A ring of 23 squares around 1/10 of a flux quantum

· A B · · ·
C D E F G H
I ○ J K L M
N ○ O P Q R
S T U V W ·

A flux f = 1/10 threads the hole ○, and the lettered unit squares are field-free, with Neumann walls. Bound the lowest eigenvalue λ₁ of the continuum magnetic Laplacian.

Bounds, including those on the difference between two levels, are rounded outwards (lower ones down, upper ones up). Gaps and that difference come from the printed bounds.

For an upper bound, let ψ have constant modulus, and let its phase change only across the strips from the hole to the outside: I, N and T of length 1; AD of length 2; JKLM and OPQR of length 4. They add like resistors, to Σ1/length = 4, so λ₁ ≤ (π/5)²/(23×4) ≤ 0.00430.

From below, split ψ into its means on the squares and a remainder, which costs at least π². That gives 1/λ₁ ≤ 1/a + 1/π², where a is the lowest level of the squares' graph Laplacian, with the phase π/5 on ST. Less 0.00202, that matrix has these Gaussian pivots:

square | neighbours | diagonal | pivot
A | B D | 1.99798 | 1.998
B | A E | 1.99798 | 1.497
C | D I | 1.99798 | 1.998
D | A C E | 2.99798 | 1.830
E | B D F J | 3.99798 | 2.357
F | E G K | 2.99798 | 2.574
G | F H L | 2.99798 | 2.609
H | G M | 1.99798 | 1.615
I | C N | 1.99798 | 1.293
J | E K O | 2.99798 | 2.464
K | F J L P | 3.99798 | 2.944
L | G K M Q | 3.99798 | 3.010
M | H L R | 2.99798 | 1.824
N | I S | 1.99798 | 1.207
O | J P U | 2.99798 | 2.475
P | K O Q V | 3.99798 | 2.971
Q | L P R W | 3.99798 | 3.036
R | M Q | 1.99798 | 0.877
S | N T | 1.99798 | 1.159
T | S U | 1.99798 | 1.135
U | O T V | 2.99798 | 1.498
V | P U W | 2.99798 | 1.436
W | Q V | 1.99798 | 0.00011

All 23 are positive, so a > 0.00202 and λ₁ ≥ 0.00201. On Crouzeix–Raviart triangles of diameter h:

h | edges | Liu's bound | linear Ritz | gap/Ritz | time
1 | 152 | 0.00221 | 0.00275 | 20% | 10 ms
1/2 | 580 | 0.00235 | 0.00257 | 8.6% | 30 ms
1/4 | 2264 | 0.002411 | 0.002497 | 3.4% | 50 ms
1/8 | 8944 | 0.002436 | 0.002470 | 1.4% | 0.3 s

Given Liu's bound on a higher level, Lehmann–Goerisch with quartic elements encloses two.

f | graph bound | given | λ₁ | λ₂ | strips' bound
1/16 | 0.000795 | λ₃ ≥ 0.383 | 0.0009647 to 0.0009648 | 0.2263 to 0.2264 | π²/5888 ≤ 0.00168
1/10 | 0.00201 | λ₃ ≥ 0.387 | 0.002452 to 0.002453 | 0.2211 to 0.2212 | π²/2300 ≤ 0.00430
1/8 | 0.00313 | λ₃ ≥ 0.39 | 0.003806 to 0.003808 | 0.2166 to 0.2167 | π²/1472 ≤ 0.00671
1/4 | 0.0117 | λ₃ ≥ 0.409 | 0.01429 to 0.01430 | 0.1875 to 0.1876 | π²/368 ≤ 0.0269
3/8 | 0.0227 | λ₃ ≥ 0.425 | 0.02766 to 0.02767 | 0.1590 to 0.1591 | 9π²/1472 ≤ 0.0604
7/16 | 0.0269 | λ₃ ≥ 0.43 | 0.03275 to 0.03276 | 0.1497 to 0.1498 | 49π²/5888 ≤ 0.0822
1/2 | 0.0285 | λ₃ ≥ 0.431 | 0.03471 to 0.03472 | 0.1464 to 0.1465 | π²/92 ≤ 0.108

At f = 1/2 they avoid crossing by 0.111 to 0.112, and the lower quartic state has these probabilities, in percent and uncertified:

  · 3.6 4.2   ·   ·   ·
1.6 3.0 4.5 5.6 6.4 6.8
0.5   ○ 4.9 5.6 6.3 6.7
0.1   ○ 4.6 5.5 6.2 6.6
0.6 1.8 3.8 5.2 5.9   ·